Heat-bath dynamics of the paths of a 3-state Markov chain

A doubly infinite sequence of the letters a, b, c is a stationary Markov chain, whose transition matrix is [[4,2,0], [1,2,3], [1,3,2]]/6. At rate 1 each site is redrawn given all the others. Bound the generator's gap Δ in equilibrium.

All bounds are rounded outwards (lower ones down, upper ones up). The percentage width comes from the printed bounds, as does the percentage after “at least”, which is rounded down.

Minus the generator is H = Σhᵢ, with projectors hᵢ = 1 − (conditional average over site i). In each context, with a dot for that site, the odds of a:b:c are
8:1:0 in a·a
2:1:0 in a·b
4:2:3 in b·a
2:4:9 in b·b
0:1:1 in b·c
4:3:2 in c·a
1:3:3 in c·b
0:9:4 in c·c
Elsewhere its value is forced.
The moves connect all fillings of 2 or more sites, so only constants are invariant.

Path coupling gives Δ ≥ κ if a one-site difference between two copies always heals faster, by κ, than it spreads. The same update rule extends to forbidden configurations, so the copies may pass through those. The difference heals at rate 1, and spreads at the total variation by which it shifts a neighbour's law. When the site beyond is a, b, c, that is:
difference | left | right | worst total
a/b | 2/9, 14/45, 19/63 | 4/9, 3/5, 1/2 | 41/45
a/c | 8/9, 4/9, 4/9 | 4/9, 11/21, 4/13 | 89/63
b/c | 2/3, 7/30, 24/91 | 1/9, 6/35, 5/26 | 67/78
So κ = 1 − 89/63 = −26/63, which fails.

On 2 free sites (in parentheses) between fixed ones, the slowest blocks of H are
a(aa,ab,ba,bb,bc)a: [[2,−1,−1,0,0], [−8,11,0,−3,0], [−8,0,13,−2,−3], [0,−6,−4,13,−3], [0,0,−4,−2,6]]/9, characteristic polynomial x(x − 1)(x − 2)(81x² − 162x + 55), eigenvalues 0, (9 − √26)/9, 1, (9 + √26)/9, 2
a(aa,ab,ba,bb,bc)b: [[20,−15,−5,0,0], [−30,45,0,−15,0], [−40,0,79,−12,−27], [0,−30,−6,63,−27], [0,0,−6,−12,18]]/45, characteristic polynomial x(x − 1)(x − 2)(27x² − 54x + 13), eigenvalues 0, (9 − √42)/9, 1, (9 + √42)/9, 2
a(ab,bb,bc)c: [[2,−2,0], [−4,7,−3], [0,−3,3]]/6, characteristic polynomial x(3x² − 6x + 2), eigenvalues 0, (3 − √3)/3, (3 + √3)/3
c(aa,ab,ba,bb,bc,ca,cb,cc)b: eigenvalues 0, 0.508, 0.847, 1.15, 1.49, …

A short certificate, checked exactly, is M = {h₁,h₂} + ΣᵢΣ_P aᵢ(P) Pᵢ ≥ 0, where h = ΣP, with one projector P for each context:
context | a₁, a₂ | 1 − Σa
a·a | 0.87, 0.077 | 0.053
a·b | 0.74, 0.207 | 0.053
b·a | 0.464, 0.483 | 0.053
b·b | 0.15, 0.797 | 0.053
b·c | 0.2, 0.747 | 0.053
c·a | 0.501, 0.446 | 0.053
c·b | 0.115, 0.832 | 0.053
c·c | 0.3, 0.647 | 0.053
The anticommutators have total weight 1 at distance 1, as in H², and farther terms commute and have products ≥ 0. So the translates of M add up to at most H² − 0.053H, and Δ ≥ 0.053.

The transfer matrix on a, b, c is [[4,2,0], [1,2,3], [1,3,2]]/6. From (6x + 1)(2x − 1)(x − 1) = 0 its top eigenvalue is 1, with left vector (7, 8, 6) and right (1, 1, 1). So P(aa) = 2/9, P(ab) = 1/9, P(ba) = 4/63, P(bb) = 8/63, P(bc) = 4/21, P(ca) = 1/21, P(cb) = 1/7, P(cc) = 2/21.

Upper bounds. A test function Σₓe^(ikx)uₓ gives Δ ≤ f/S, its Dirichlet form over its variance, per site. Below, [w] is 1 where the string w occurs and 0 elsewhere. For u = [a] at k = 0, f sums probability × rate × |change|² over one direction of each move that contributes: (c→a)a 1/21 × 4/9 × 1; a(b→a)a 1/54 × 8/9 × 1; a(b→a)b 1/27 × 2/3 × 1; b(b→a)a 4/189 × 4/9 × 1; b(b→a)b 8/189 × 2/15 × 1; b(c→a)b 2/21 × 2/15 × 1; c(b→a)a 1/42 × 4/9 × 1; c(b→a)b 1/21 × 1/7 × 1; c(c→a)b 1/21 × 1/7 × 1. S is the Fourier sum of the covariances at all distances. The best few distinct bounds from each length of string, with k the best multiple of π/2 or π/3 for each u:
u | mean | covariance at distance 0, 1, … | k | S | f | Δ ≤
[a] | 1/3 | 2/9, 1/9, 1/18 | 0 | 2/3 | 0.1143 | 0.172
[c] | 2/7 | 10/49, 2/147, 19/882 | 0 | 106/343 | 0.1525 | 0.494
[a] − [b] | −1/21 | 314/441, 76/441, 103/882 | 0 | 1550/1029 | 0.447 | 0.297
[a] − [c] | 1/21 | 272/441, 118/441, 62/441 | 0 | 1760/1029 | 0.348 | 0.204
[aa] | 2/9 | 14/81, 8/81, 4/81 | 0 | 46/81 | 32/243 | 16/69
[cb] | 1/7 | 6/49, −1/49, 3/196 | 0 | 44/343 | 0.0896 | 0.699
[aaa] | 4/27 | 92/729, 56/729, 32/729 | 0 | 332/729 | 308/2187 | 77/249
[aab] | 2/27 | 50/729, −4/729, −4/729 | π/3 | 2/27 | 128/2187 | 64/81
Optimizing u on 2, 3, 4, 5, 6 sites (5, 13, 34, 89, 233 parameters, 0.2 s) gives Δ ≤ 0.1638, 0.1590, 0.1586, 0.1585, 0.1585 at k = 0.

Lower bounds. Let εₘ be the least nonzero level of m consecutive terms with the worst fixed boundary. Terms more than 1 apart commute, so their products are ≥ 0, and ‖h‖ ≤ 1. Squaring the block and adding its translates, as Knabe did, then gives Δ ≥ (mεₘ − 1)/(m − 1). Gosset and Mozgunov's weights j(m + 1 − j) on the terms give (28/27)(ε₆ − 3/28) at m = 6. More flexibly, a semidefinite program makes Σᵢⱼhᵢhⱼ/(m − |i − j|) − γΣhᵢ/m + Y⊗1 − 1⊗Y ≥ 0 on the block, where Y acts on the excited states of m − 1 terms, within each class of strings that they connect. Over all translates Y cancels and only distant products are missing, so H² ≥ γH and Δ ≥ γ.
m | largest matrix | εₘ ≥ | that boundary | Knabe | Gosset–Mozgunov | unknowns in Y | γ | seconds
2 | 8 | 0.2799 | a…b | none | none | 16 | 0.0980 | 0.03
3 | 21 | 0.2372 | a…b | none | none | 155 | 0.1486 | 0.06
4 | 55 | 0.2105 | a…b | none | 1/80 | 1180 | 0.1546 | 0.7
5 | 144 | 0.1954 | a…b | none | 0.0574 | 8394 | 0.1570 | 101
6 | 377 | 0.1858 | a…b | 0.0229 | 0.0815 | – | not run | 0.4

What mattered at m = 4. Each version of that inequality is limited by a worst block state (uncertified), whose products at distance 0, 1, … add up to about the best γ, in units of its energy. With Y = 0 it has 16, 35, 34, 15% of its energy on successive terms, whereas Y forces equal shares.
version | % of its energy in the leading contexts | products by distance | γ
Y = 0 | a·b: 28, b·b: 25, a·a: 21, b·a: 16, the rest: 10 | 1.000, −1.069, 0.027, 0.001 | none
no products beyond distance 1 | b·a: 31, a·a: 19, c·a: 15, b·b: 14, the rest: 21 | 1.000, −0.881 | 0.119
full | b·a: 28, c·a: 17, a·a: 16, b·b: 15, the rest: 24 | 1.000, −0.866, 0.019, 0.002 | 0.1546

So 0.1570 ≤ Δ ≤ 0.1585, a width of 0.95% of the upper bound. The level ε₆ exceeds Δ by at least 17%.